A band-filling lower bound for the infinite-U Hubbard model on the honeycomb lattice at n = 5/6

Spin-½ electrons move on an infinite two-dimensional lattice with sites A and B in each cell, and the operators c are projected so that no site is doubly occupied. Each cell's bonds, with the far end's cell offset in brackets, are A–B, B–A(1,0), B–A(0,1). Each site has three bonds.

  H = −Σ_bonds t T_ij,

with T_ij = Σ_σ (c†_iσ c_jσ + h.c.) and n_i = n_i↑ + n_i↓. Here t = 1. There are n = 5/6 electrons per site, or 5/3 per cell, and e is the ground-state energy per site. How well does Pauli's principle for the projected operators bound e?

Bounds are rounded outwards (lower ones down, upper ones up), and a tiny safety margin can shift even round values. Gaps and percentages come from the printed numbers.

All sites are equivalent, so a ground state averaged over lattice symmetries and spin rotations has ⟨n_iσ⟩ = 5/12. The projected operators obey {c_iσ, c†_jσ} = δ_ij (1 − n_i,−σ), so a level ε of the hopping matrix holds at most 7/12 of an electron of each spin. For any μ,
  e ≥ (5/6)μ + 2 avg f(ε), with f = min(0, τ) and τ = (7/12)(ε − μ),
where avg is the mean over the levels.

At wave vector k the levels solve ε² − 3 − 2 cos k₁ − 2 cos k₂ − 2 cos(k₁ − k₂) = 0. Let w sum the products of t over the walks of j steps from A to each site. By j:
    1: 1 on B(−1,0), B(0,−1), B. Σw² = 3.
    2: 3 on A; 1 on A(−1,0), A(−1,1), A(0,−1), A(0,1), A(1,−1), A(1,0). Σw² = 15.
    3: 5 on B(−1,0), B(0,−1), B; 2 on B(−1,−1), B(−1,1), B(1,−1); 1 on B(−2,0), B(−2,1), B(0,−2), B(0,1), B(1,−2), B(1,0). Σw² = 93.
    4: 15 on A; 8 on A(−1,0), A(−1,1), A(0,−1), A(0,1), A(1,−1), A(1,0); 2 on A(−2,1), A(−1,−1), A(−1,2), A(1,−2), A(1,1), A(2,−1); 1 on A(−2,0), A(−2,2), A(0,−2), A(0,2), A(2,−2), A(2,0). Σw² = 639.
    5: 31 on 3 sites; 18 on 3 sites; 11 on 6 sites; 3 on 6 sites; 2 on 3 sites; 1 on 6 sites. Σw² = 4653.
    6: 93 on A; 60 on 6 sites; 24 on 6 sites; 15 on 6 sites; 3 on 12 sites; 1 on 6 sites. Σw² = 35169.
The moment M_j = avg ε^j is (−1)^j w at the start, and M_2j = Σw². So M_2 = 3, M_4 = 15, M_6 = 93 and M_8 = 639, and odd ones vanish.

A site's |t| add up to 3, so x = ε/3 lies in [−1, 1], and any polynomial p(x) ≤ f there gives a bound. It suffices that p ≤ 0 and p ≤ τ, which exact root isolation confirms. The mean of x^j is M_j/3^j.
  μ = 0.8: τ = (7/12)ε − 7/15, p = −0.687x² + 1.242x − 0.562, and 2/3 + 2(−0.562 − 0.687 × 1/3) gives e ≥ −0.9154.
  μ = 1.5: τ = (7/12)ε − 0.875, p = −0.356x⁴ − 0.523x³ − 0.189x² + 1.753x − 0.876, and 1.25 + 2(−0.876 − 0.189 × 1/3 − 0.356 × 5/27) gives e ≥ −0.7599.
  μ = 1.4: τ = (7/12)ε − 49/60, p = 0.762x⁶ + 0.391x⁵ − 1.239x⁴ − 0.932x³ + 0.019x² + 1.825x − 0.827, and 7/6 + 2(−0.827 + 0.019 × 1/3 − 1.239 × 5/27 + 0.762 × 31/243) gives e ≥ −0.7392.
For the last, with each entry rounded from its exact value:
ε | τ | f | p
−3 | −2.567 | −2.567 | −2.569
−2.25 | −2.129 | −2.129 | −2.141
−1.5 | −1.692 | −1.692 | −1.696
−0.75 | −1.254 | −1.254 | −1.273
0 | −0.817 | −0.817 | −0.827
0.75 | −0.379 | −0.379 | −0.388
1.5 | 0.058 | 0 | −0.080
2.25 | 0.496 | 0 | −0.004
3 | 0.933 | 0 | −0.001

Upper bounds come from trial states. Uncorrelated sites, filled at random, have energy 0. A Fermi sea with one fixed spin direction on each site (a net spin of 0.42 per site) gives e ≤ −0.4060. Separate strips holding 11/12 of the bonds, in matrix-product states of bond dimension 50, give e ≤ −0.3868. A gap is the distance from a lower bound to −0.4060, relative to the energy 0.4060 gained over the uncorrelated sites.

Higher degrees use longer walks:
highest degree allowed | μ | lower bound | gap | seconds
2 | 0.8 | −0.9154 | 125% | 0.1
4 | 1.5 | −0.7599 | 87% | <0.1
6 | 1.4 | −0.7392 | 82% | <0.1
8 | 1.33 | −0.7223 | 78% | 0.1
12 | 1.36 | −0.7074 | 74% | 0.1
16 | 1.35 | −0.7039 | 73% | 0.2
24 | 1.33 | −0.6996 | 72% | 0.4

Without the projection, the degree-24 bound on the free band is −1.4812, a gap of 265%. The table's last row closes 73% of that.

Anderson's bound instead spreads one cell of H − μN over equivalent terms of an operator h on the sites B00 A01 B01 A10 B10 A11, numbered from 1, and takes its lowest level over all particle numbers. Sites are named by position, so B10 is site B of cell (1,0). The best weights, at μ = 2.2, round to
  h = −3(T_12 + T_14 + T_23 + T_36 + T_45 + T_56)/6 − 4.4(n_1 + n_2 + n_3 + n_4 + n_5 + n_6)/6.
With 0, 1, 2, … electrons the lowest levels are about 0.00, −1.73, −3.20, −4.20, −4.665, −4.667, −4.40. The proved minimum gives e ≥ [−4.6667 + 2.2 × 5/3]/2 ≥ −0.5001.
Below, n varies, and new upper bounds are from mean-field states.
n | no projection | degree 24 | cluster | upper bound
1/8 | −0.3492 | −0.3473 | −0.3751 | −0.3211
1/4 | −0.6457 | −0.6311 | −0.6831 | −0.5465
1/2 | −1.0993 | −0.9868 | −1.0001 | −0.7872
3/4 | −1.4048 | −0.9077 | −0.6831 | −0.5465
5/6 | −1.4812 | −0.6996 | −0.5001 | −0.4060
7/8 | −1.5144 | −0.5700 | −0.3751 | −0.3211
The cluster beats the degree-24 bound at n = 3/4, 5/6 and 7/8.

Result: −0.5001 ≤ e ≤ −0.4060, a gap of 23%. The lower bound comes from the cluster, as worked above.